Ising model on the square-kagome lattice, with J₁, J₂, Y and h

The infinite square-kagome lattice has sites (−1,−1), (1,−1), (−1,1), (1,1) of type A and (3,0), (0,3) of type B, repeated with periods (6,0) and (0,6), with metric R² = x² + y². Each site has a spin σ = ±1, and H = Σ J σᵢσⱼ + Σ Y σᵢσⱼσₖσₗ − Σ h σᵢ, counting each pair once, with couplings labelled by symmetry class. Y acts on every image of the square (−1,−1), (1,−1), (−1,1), (1,1) (1/6 per site).

class | R² | example | pairs per site
1 | 4 | (−1,1) to (1,1), A–A | 2/3
2 | 5 | (1,1) to (3,0), A–B | 4/3

Bound the ground-state energy per site, E₀, for (J₁, J₂, Y, h) = (5, −4, −1, 3), (3, 1, −1, 1) and (3, 3, 1, 4).

With spatial averages M = ⟨σ⟩, C = ⟨σᵢσⱼ⟩ and U = ⟨σᵢσⱼσₖσₗ⟩, the energy per site is E = (2/3)J₁C₁ + (4/3)J₂C₂ + (1/6)YU − (2/3)hM_A − (1/3)hM_B. An inequality that holds in every state of a small cluster can be averaged over all the cluster's symmetry images. That makes it a linear constraint on these moments in any configuration, periodic or not. Below, a, b, c, … are the values on a cluster's sites, in order, and brackets give the classes of their pairs. Each step adds a constraint that the last optimum violates, and minimizes E again. The steps were picked from a wider search, with the final certificate known.

For (5, −4, −1, 3), E = −2M_A − M_B + (10/3)C₁ − (16/3)C₂ − (1/6)U. Term by term, E ≥ −71/6 at the moments (M_A, M_B, C₁, C₂, U) = (1, 1, −1, 1, 1).
On the pair a (−1,1), b (1,1) [types AA; in class 1], L₁ = ⟨(1−a)(1−b)⟩ = 1 − 2M_A + C₁ ≥ 0. It was −2 at the last optimum; now linear programming gives E ≥ −59/6 at (0, 1, −1, 1, 1).
On (3,0), (1,1) [types BA; in class 2], L₂ = ⟨(1−a)(1+b)⟩ = 1 + M_A − M_B − C₂ ≥ 0. It was −1; now E ≥ −53/6 at (0, 0, −1, 1, 1).
On the triangle a (1,−1), b (3,0), c (1,1) [types ABA; ac in class 1; ab, bc in 2], ⟨(a−b+c)²⟩ = 3 + 2C₁ − 4C₂ ≥ 1, as the sum is odd, so L₃ = 1 + C₁ − 2C₂ ≥ 0. It was −2; now E ≥ −31/6 at (1, 1, 1, 1, 1).
The certificate is E + 31/6 = L₁ + (7/3)L₃ + (1 − M_B) + (2/3)(1 − C₂) + (1/6)(1 − U), in which no term is negative. From above, a search of periodic cells suggests σ = +1 everywhere. Per cell 0 of 4 and 0 of 8 pairs are antiparallel, which matches the optimum, so E₀ = −31/6.
Relative to the ordering energy (a uniformly random configuration’s energy minus this one’s), 31/6, the gap went 129%, 90%, 71%, 0, and dropping one constraint reopens it to 26% (L₁) or 71% (L₃). For general couplings the multipliers are h/3 on L₁, (2J₁ − h)/3 on L₃, h/3 on (1 − M_B), (2h − 4J₁ − 4J₂)/3 on (1 − C₂) and −Y/6 on (1 − U). Varying Y alone, the proof holds for Y ≤ 0.

For (3, 1, −1, 1), E = −(2/3)M_A − (1/3)M_B + 2C₁ + (4/3)C₂ − (1/6)U. With L₁ to L₃, E ≥ −23/6 at (0, 1, −1, −1, 1).
On the sites of L₂, L₄ = ⟨(1−a)(1−b)⟩ = 1 − M_A − M_B + C₂ ≥ 0. It was −1; now E ≥ −7/2 at (0, 0, −1, −1, 1).
On the sites of L₃, (a+b+c)² ≥ 1 gives L₅ = 1 + C₁ + 2C₂ ≥ 0. It was −2; now E ≥ −5/2 at (0, 1, −1, 0, 1).
The certificate is E + 5/2 = (1/3)L₁ + (2/3)L₅ + (1/3)(1 − M_B) + (1 + C₁) + (1/6)(1 − U). Take σ = −1 only where x − y ≡ 1, 2 mod 3 (6-site cell). Per cell 4 of 4 and 4 of 8 pairs are antiparallel, which matches the optimum, so E₀ = −5/2.
Relative to the ordering energy, 5/2, the gap went 53%, 40%, 0, and dropping one constraint reopens it to 13% (L₁) or 40% (L₅). For general couplings the multipliers are h/3 on L₁, 2J₂/3 on L₅, h/3 on (1 − M_B), (2J₁ − 2J₂ − h)/3 on (1 + C₁) and −Y/6 on (1 − U). Varying h alone, the proof holds for 0 ≤ h ≤ 4.

For (3, 3, 1, 4), E = −(8/3)M_A − (4/3)M_B + 2C₁ + 4C₂ + (1/6)U. With L₁ to L₅, E ≥ −7/2 at (1, −1, 1, −1, −1).
The certificate is E + 7/2 = (2/3)L₁ + (4/3)L₄ + (4/3)L₅ + (1/6)(1 + U). Take σ = −1 only where x − y ≡ 2, 4, 9 mod 12 (12-site cell). Per cell 4 of 8 and 12 of 16 pairs are antiparallel, and the moments are (1/2, 0, 0, −1/2, −1), so E₀ = −7/2.
Relative to the ordering energy, 7/2, dropping one constraint reopens the gap to 38% (L₁), 76% (L₄) or 76% (L₅). The simpler choice of σ = −1 only where x − y ≡ 1, 2 mod 3 (6-site cell) has moments (0, 1, −1, 0, 1), so the certificate's nonzero term is 1 + U = 2, and it lies (1/6)·2 = 1/3 above the lower bound.

The searches whose results were kept took 0.3 s.